Young-diagram inequalities for the SU(3) triangular tube

For each n ∈ ℤ, the sites aₙ, bₙ and cₙ have three states (colours), P swaps two sites, and

H = Σₙ [4 [P(aₙ, aₙ₊₁) + P(bₙ, bₙ₊₁) + P(cₙ, cₙ₊₁)] + P(aₙ, bₙ) + P(bₙ, cₙ) + P(aₙ, cₙ)].

Bound the ground-state energy per cell, e, in exact rationals.

Bounds are rounded outwards (lower ones down, upper ones up), but values after ≈ are rounded to the nearest. The gap and percentages come from the printed bounds.

Averaged over n, let x = ⟨P(aₙ, aₙ₊₁) + P(bₙ, bₙ₊₁) + P(cₙ, cₙ₊₁)⟩/3 and y = ⟨P(aₙ, bₙ) + P(aₙ, cₙ) + P(bₙ, cₙ)⟩/3, so that e = 12x + 3y. A block here is two groups of sites, with one coupling inside each and one between them. The sum P(A) of all swaps in a group equals Σ(column − row) over the boxes of its Young diagram, which has at most three rows and is written by row lengths. The swaps across are P(A; B) = P(A ∪ B) − P(A) − P(B), and α⊗β → γ gives the diagrams of A, B and A ∪ B. A block's lowest level, averaged over its images under the lattice's symmetries, is a linear inequality on the means, and a linear program combines these.

Single bonds give x ≥ −1 and y ≥ −1, so e ≥ −12 − 3 = −15. Such blocks of three gain nothing in x and y alone.

Blocks of four sites:
- P(a₁, b₂; b₁, a₂) is least for [11]⊗[2] → [211], at −2 + 1 − 1 = −2, tied with [2]⊗[11] → [211] and [2]⊗[2] → [22], so x + y ≥ −1 (the last optimum had −2).
Then e = 9x + 3(x + y) ≥ −9 − 3 = −12. An optimal point is x = −1, y = 0. Such blocks of five or six gain nothing in x and y alone.

All two-group blocks of up to six among seven consecutive sites (ordered a₁, b₁, c₁, a₂, …), with 5 unknowns, stay at −12.

From above, take products of antisymmetrized blocks. A swap is −1 inside one, and between blocks its mean is the chance of equal colours. Periods of 1, 2, 3 and 4 cells were searched.
- Single sites, repeated every two cells: give colour 1 to a₁, c₂, colour 2 to b₁, a₂ and colour 3 to c₁, b₂. Then x = 0 and y = 0, so e ≤ 0.
- Pairs, repeated every four cells: antisymmetrize a₁a₂ in colours {1, 2}, b₁b₂ in colours {1, 3}, c₁c₂ in colours {2, 3}, a₃a₄ in colours {1, 3}, b₃b₄ in colours {2, 3} and c₃c₄ in colours {1, 2}. Then x = (−6×1 + 6×1/4)/12 = −3/8 and y = 1/4, so e ≤ −15/4 = −3.75.
- Up to three sites, repeated every three cells: antisymmetrize a₁a₂a₃ in a singlet, b₁b₂b₃ in a singlet and c₁c₂c₃ in a singlet. Then x = (−6×1 + 3×1/3)/9 = −5/9 and y = 1/3, so e ≤ −17/3 ≈ −5.6667.

Numerically, weighted clusters of 9 sites certify e ≥ −11.161 (2 s for the best cluster tried), and a matrix-product state of bond dimension 32 certifies e ≤ −7.119 (5 s). The gap between the rational bounds −12 and −17/3 is 6.33, about 52% of the best upper bound's depth below the infinite-temperature energy of 5.

The matrix-product state has x = −0.635 and y = 0.166 (uncertified).

With coupling J on the y bonds, e = 12x + 3Jy. The inequalities above give:

J | optimal x, y | e ≥
0 to 4 | −1, 0 | −12
4 to 16 | 0, −1 | −3J